An acceptor in a spherical valence band under uniaxial strain

The Luttinger parameters are γ₁ = 1 and γ₂ = γ₃ = 0.2. With spin-3/2 matrices J, in effective atomic units, H = 0.75p² − 0.2(p·J)² − 0.05J_z² − 1/r. Enclose E, the lowest level with F_z = L_z + J_z = 3/2 and odd parity, in the 3D continuum.

Bounds are rounded outwards (lower ones down, upper ones up), and each ε up to which W ≥ 0 is proved is rounded down. Gaps and percentages come from the printed numbers.

The bands' inverse masses are 0.6 and 1.4. At p = 0 the states J_z = 3/2, 1/2, −1/2, −3/2 have energies −0.1125, −0.0125, −0.0125 and −0.1125, so the lowest edge is E₀ = −0.1125. The kinetic energy is ½p·Gp for a 12×12 matrix G, whose symmetric choice has eigenvalues 0.2 (×4), 1.2 (×6) and 2 (×2). The momenta commute, so 0.4iε_abc J_c can be added to G_ab for free, which makes them 0.6 (×10) and 3 (×2).

The kinetic energy is at least 0.3p², and the sector's lowest Coulomb level has n = 2, so E ≥ −1/(2·0.6·2²) − 0.1125 ≥ −0.3209. From above, the trial function r e^(−λr) with nℓ, m, spin = 2p, 0, 3/2 has ⟨H⟩ = 0.42λ² − 0.5λ − 0.1125, and λ = 0.6 gives E ≤ −0.2613.

To prove E ≥ ε, show that H − ε has no negative eigenvalue. For a share t of the kinetic energy, write H − ε = [t(p² + λ²)/2 − 1/r] + W. The bracket is diagonal in the Sturmians, which are Coulomb functions with the common exponent λ and ⟨1/r⟩ = 1. Its entries are tλn − 1, with n = radial nodes + ℓ + 1, so only the first few are negative. W is a sum of squares ‖Xψ‖². Projecting each Xψ on a few Sturmians can only lower it, and leaves a finite matrix (Bazley–Fox).

Now every square is projected on n ≤ N + 1 and ℓ ≤ max ℓ + 1. The upper bound is Rayleigh–Ritz's on n ≤ N, with its own λ, and both are checked in interval arithmetic.
N | max ℓ | functions | λ | t | lower | upper | gap/binding | seconds, given λ
2 | 1 | 2 | 0.75 | 0.598 | −0.2939 | −0.273 | 0.12 | 0.1
3 | 2 | 4 | 0.75 | 0.598 | −0.2902 | −0.276 | 0.080 | 0.1
4 | 3 | 10 | 0.75 | 0.598 | −0.28950 | −0.28832 | 0.0067 | 0.2
6 | 5 | 26 | 0.75 | 0.598 | −0.289282 | −0.289183 | 5.6e-4 | 0.2
8 | 6 | 46 | 0.75 | 0.598 | −0.289242 | −0.2892137 | 1.6e-4 | 0.2
11 | 7 | 92 | 0.75 | 0.598 | −0.2892272 | −0.28922098 | 3.5e-5 | 0.2
15 | 8 | 148 | 0.75 | 0.598 | −0.2892233 | −0.28922183 | 8.3e-6 | 0.4
21 | 9 | 280 | 0.75 | 0.598 | −0.28922222 | −0.289221901 | 1.8e-6 | 0.5
29 | 11 | 496 | 0.75 | 0.598 | −0.289221982 | −0.289221912 | 4.0e-7 | 1
The binding energy obeys 0.176721912 ≤ E₀ − E ≤ 0.176721982, and relative gaps use its lower end. The earlier lower bound falls short of the best upper one by 18% (heaviest mass).

At N = 11 and ε = −0.2892272, W = ½p·(G − 0.598)p + diag(0.0085397, 0.1085397, 0.1085397, 0.0085397).

Keeping only the lowest angular momenta, at N = 11 and the same λ, with t searched afresh:
max ℓ | its weight in ψ at N = 29 (uncertified) | lower | upper
1 | 0.9698 | −0.2924 | −0.276
3 | 0.0301 | −0.2892303 | −0.289205
5 | 3.6e-5 | −0.2892272 | −0.2892209

At N = 11 and λ = 0.75, a small t leaves more Sturmians with tλn < 1, and a large t makes W ≥ 0 fail sooner:
t | 1/(tλ) | W ≥ 0 is proved up to ε = | lower
0.06 | 22.2 | −0.1294 | none found
0.1 | 13.3 | −0.1407 | none found
0.3 | 4.44 | −0.1969 | −0.289283
0.59 | 2.26 | −0.2785 | −0.2892281
0.598 | 2.23 | −0.2807 | −0.2892272

The best Ritz function's moments (uncertified), with the first trial's in brackets, are ⟨1/r⟩ ≈ 0.372 (0.300), ⟨r⟩ ≈ 3.40 (4.17), ⟨p²⟩ ≈ 0.578 (0.360), ⟨J_z⟩ ≈ 1.39 (1.50) and ⟨J_z²⟩ ≈ 2.06 (2.25).

Other levels, bounded the same way:
sector | level | lower | upper | level − E ≥ | ≤
F_z = 3/2, even | 1 | −0.69289 | −0.69285 | −0.40367 | −0.40362
F_z = 1/2, even | 1 | −0.60410 | −0.60403 | −0.31488 | −0.31480
F_z = 1/2, odd | 1 | −0.26765 | −0.26764 | 0.02157 | 0.02159

Varying the coefficient of J_z²:
coefficient of J_z² | E₀ | binding at least | at most
0 | 0 | 0.19691 | 0.19692
−0.025 | −0.05625 | 0.18323 | 0.18324
−0.05 | −0.1125 | 0.17672 | 0.17673
−0.1 | −0.225 | 0.17045 | 0.17046
−0.2 | −0.45 | 0.16520 | 0.16521